Extended Bose–Hubbard model on the square lattice at fixed chemical potential: moment bootstrap

Each site of the infinite square lattice holds any number of bosons, n = b†b. A site has 4 neighbours.
H = −Σ_⟨ij⟩ (b_i†b_j + h.c.) + (2/3) Σ_⟨ij⟩ n_i n_j + 2 Σ n_i(n_i − 1) − 6 Σ n_i.
Bound e, the lowest energy per site over all particle numbers.

Bounds and proved ranges are rounded outwards (lower ends down, upper ends up). Gaps come from the rounded bounds.

For a first lower bound, dropping (b_i − b_j)†(b_i − b_j) ≥ 0 and n_i n_j ≥ 0 from every bond leaves 2n(n − 1) − 10n on each site. For n = 0, 1, 2, … this convex function starts 0, −10, −16, −18, −16, −10, so e ≥ −18.

Trial states give the upper bounds −8.562 from a mean-field product with ⟨n⟩ = 1.66 and |⟨b⟩| = 1.23; −8.678 from a product of clusters of 4 sites.

The bootstrap works with the moments of a large periodic lattice's ground state, which stays a ground state when averaged over the space group, complex conjugation and the global phase. Let 1 be a neighbour of site 0, and average over the choices. Then
e = −6⟨n⟩ + 2⟨b†²b²⟩ − 4⟨b₀†b₁⟩ + (4/3)⟨n₀n₁⟩.
Minimizing this under constraints that the ground state obeys gives a lower bound. For any operators O, the matrix ⟨O†O′⟩ is positive (positivity), and ⟨[H, O]⟩ = 0 (stationarity). As no O can lower the energy, the matrix G(O, O′) = ½⟨O†[H, O′] + O′†[H, O]⟩ is positive too (stability). For example,
G(b, b) = 6⟨n⟩ − 4⟨b†²b²⟩ + 4⟨b₀†b₁⟩ − (8/3)⟨n₀n₁⟩
G(b†, b†) = −6 + (14/3)⟨n⟩ + 4⟨b†²b²⟩ − 4⟨b₀†b₁⟩ + (8/3)⟨n₀n₁⟩
G(n, n) = 4⟨b₀†b₁⟩
G(b², b²) = 8⟨b†²b²⟩ − 8⟨b†³b³⟩ + 8⟨b₀†²b₀b₁⟩ − (16/3)⟨b₀†²b₁†b₀²b₁⟩
G(b†b², b†b²) = 2⟨b†²b²⟩ − 6⟨b†³b³⟩ − 4⟨b†⁴b⁴⟩ + 8⟨b₀†²b₀b₁⟩ − (8/3)⟨b₀†²b₁†b₀²b₁⟩ + 4⟨b₀†³b₀²b₁⟩ − (8/3)⟨b₀†³b₁†b₀³b₁⟩
G(b†², b†²) = −16 + (80/3)⟨n⟩ + 40⟨b†²b²⟩ + 8⟨b†³b³⟩ − 16⟨b₀†b₁⟩ + (64/3)⟨n₀n₁⟩ − 8⟨b₀†²b₀b₁⟩ + (16/3)⟨b₀†²b₁†b₀²b₁⟩
G(b, b†b²) = 2⟨b†²b²⟩ − 4⟨b†³b³⟩ + 4⟨b₀†²b₀b₁⟩ − (8/3)⟨b₀†²b₁†b₀²b₁⟩

The first rung is positivity for the operators 1, b₀², b₀³, and b, b† and n on site 0 and its 4 neighbours. Later rungs add stationarity and stability, which grow with the moments in use, and these groups of operators with their adjoints (not counting any that the first rung has):
hops (8 operators): b_i†b_j, n_j on bonds at site 0
far (40 operators): b within three steps
two-step (28 operators): b_i†b_k for two-step paths that contain site 0
cubics (42 operators): b_i, n_i b_i, n_i b_j, b_i†b_j² on the hops' bonds
pairs (17 operators): b_i², b_i b_j there
quartics (25 operators): b_i†²b_i², b_i†²b_i b_j, n_i n_j there
integers: ⟨O†(n₀ − m)(n₀ − m − 1)O′⟩ is positive, for m = 0…3 and O of degree 2 or less
Each dual certificate is checked in interval arithmetic. Its residual is controlled by a priori bounds ⟨b†ᵏbᵏ⟩ ≤ 3.5, 8.8, 20, 36, … for k = 1, 2, …, which follow from G(bᵏ, bᵏ) ≥ 0.

Each row keeps the earlier constraints. Where there was a choice, the first column shows the gap that each candidate would leave, and the best was taken. Gaps to −8.678 are relative to the size of the best trial state's hopping energy, which is 6.10.
gap if added | added | moments | largest matrix | e ≥ | gap | seconds (other candidates excluded)
– | first rung | 9 | 6 | −10.801 | 35% | 0.03
– | stationarity and stability | 21 | 6 | −10.801 | 35% | 0.03
hops 10%, far 35%, two-step 16%, cubics 22%, pairs 35%, quartics 34%, integers 33% | hops | 66 | 14 | −9.292 | 10% | 0.06
far 10%, two-step 7.3%, cubics 8.0%, pairs 8.6%, quartics 7.9%, integers 10% | two-step | 93 | 42 | −9.123 | 7.3% | 0.1
far 7.0%, cubics 6.6%, pairs 6.0%, quartics 5.7%, integers 7.3% | quartics | 204 | 67 | −9.027 | 5.7% | 0.2
far 5.4%, cubics 5.2%, pairs 5.6%, integers 5.7% | cubics | 445 | 67 | −8.996 | 5.2% | 0.8
far 4.1%, pairs 5.2%, integers 5.2% | far | 868 | 67 | −8.931 | 4.1% | 3
pairs 4.1%, integers 4.1% | integers | 878 | 67 | −8.931 | 4.1% | 3
– | pairs | 878 | 67 | −8.931 | 4.1% | 4
The last rung has 59 stationarity equations. Its gap is 5.9% without stability, 5.3% without cubics, 5.2% without far, 5.0% without hops, 5.0% without two-step, 4.7% without quartics, 4.2% without stationarity and still 4.1% without integers or without pairs.

Some optimal moments of the first and last rungs follow. They are uncertified, and quantities at an optimum use their unrounded values. Extremizing a moment on the last rung, with the energy held below the best trial state's, proves a range for it. A dash marks a first-rung moment that isn't in e, or a range that wasn't calculated.
moment | first rung | last rung | proved range
⟨n⟩ | 1.80 | 1.68 | 1.57 to 1.76
⟨b†²b²⟩ | 1.44 | 1.92 | 1.61 to 2.16
⟨b₀†b₁⟩ | 1.80 | 1.56 | 1.38 to 1.62
⟨n₀n₁⟩ | 3.240 | 2.662 | –
⟨b†³b³⟩ | – | 1.409 | –
At the last optimum, G(b, b†b²)² ≤ G(b, b) G(b†b², b†b²) reads 0.826² ≤ 1.54 × 4.41. The density is strictly between 1 and 2, which excludes a Mott insulator of integer filling. In all, −8.931 ≤ e ≤ −8.678. Fitted to the last rung's moments, the operator A ≈ b₀ + 0.27n₀b₀ − 0.47 Σ_j b_j + 0.046n₀ Σ_j b_j + 0.041 Σ_j n_j b_j has ⟨A†A⟩ = 0.0064 before rounding, against 1.7 for its first term alone, so its square is a nearly tight constraint.

With stationarity, stability, hops, two-step and quartics added, at other chemical potentials:
coefficient of Σ n | e ≥ | trial state's e | ⟨n⟩
−4 | −5.96 | −5.65 | 1.14 to 1.50
−5 | −7.42 | −7.08 | 1.30 to 1.65
−7 | −10.80 | −10.42 | 1.61 to 1.96
−8 | −12.71 | −12.32 | 1.77 to 2.12